A sum of squares for two coupled anharmonic coordinates

(a) A particle in two dimensions has H = −∇² + V with V = 2x⁴ + x²y²/4 − xy²/4 + 2y² (ħ²/2m = 1). E₀ is its lowest energy. Enclose E₀ between a sum of squares and a Gaussian.
(b) As in (a), with V = 2x⁴ + x²y²/4 − xy²/2 + 2y².
(c) As in (a), with V = 2x⁴ + x²y²/4 − xy² + 2y².

Bounds are rounded outwards (lower ones down, upper ones up). Gaps and percentages come from the rounded numbers as printed.

(a) For any real vector field W, H = ΣAᵢ†Aᵢ + U with Aᵢ = ∂ᵢ + Wᵢ and U = V + div W − |W|². So E₀ ≥ min U.

W = (4x/3, 4y/3) has div W = 8/3 and |W|² = 16x²/9 + 16y²/9, so
  U = 2x⁴ + x²y²/4 − xy²/4 − 16x²/9 + 2y²/9 + 8/3
    = 2(x² − 4/9)² + (1/4)(xy − y/2)² + 23y²/144 + 184/81
and E₀ ≥ 184/81 > 2.271.

Upper bound. Let ψ² be Gaussian with variances (α, β) and mean (x₀, 0), so that its kinetic energy is 1/(4α) + 1/(4β). Here ⟨V⟩ = 2x₀⁴ + 12x₀²α + 6α² + x₀²β/4 + αβ/4 − x₀β/4 + 2β. With α = 3/11, β = 1/3 and x₀ = 0, E₀ ≤ (11/12 + 3/4) + (54/121 + 1/44 + 2/3) = 4069/1452 < 2.803.

So 2.271 ≤ E₀ ≤ 2.803, a gap of 19% of the zero-point energy. Numerically (uncertified) E₀ ≈ 2.7740. On the same scale the lower bound misses it by 18%, and the upper by 1.0%.

(b) W = (13x/10, 13y/10) has div W = 13/5 and |W|² = 169x²/100 + 169y²/100, so
  U = 2x⁴ + x²y²/4 − xy²/2 − 169x²/100 + 31y²/100 + 13/5
    = 2(x² − 17/40)² + (1/4)(xy − y)² + x²/100 + 3y²/50 + 1791/800
and E₀ ≥ 1791/800 > 2.238.

Upper bound. Here ⟨V⟩ = 2x₀⁴ + 12x₀²α + 6α² + x₀²β/4 + αβ/4 − x₀β/2 + 2β. With α = 1/4, β = 1/3 and x₀ = 1/30, E₀ ≤ (1 + 3/4) + (76613/202500 + 113/5400 − 1/180 + 2/3) < 2.811.

So 2.238 ≤ E₀ ≤ 2.811, a gap of 21% of the zero-point energy. Numerically (uncertified) E₀ ≈ 2.7709. On the same scale the lower bound misses it by 19%, and the upper by 1.4%.

(c) W = (x, y) has div W = 2 and |W|² = x² + y², so
  U = 2x⁴ + x²y²/4 − xy² − x² + y² + 2
    = 2(x² − 1/4)² + (1/4)(xy − 2y)² + 15/8
and E₀ ≥ 15/8 = 1.875.

Upper bound. Here ⟨V⟩ = 2x₀⁴ + 12x₀²α + 6α² + x₀²β/4 + αβ/4 − x₀β + 2β. With α = 1/4, β = 1/3 and x₀ = 1/20, E₀ ≤ (1 + 3/4) + (30601/80000 + 101/4800 − 1/60 + 2/3) < 2.804.

So 1.875 ≤ E₀ ≤ 2.804, a gap of 34% of the zero-point energy. Numerically (uncertified) E₀ ≈ 2.7580. On the same scale the lower bound misses it by 32%, and the upper by 1.7%.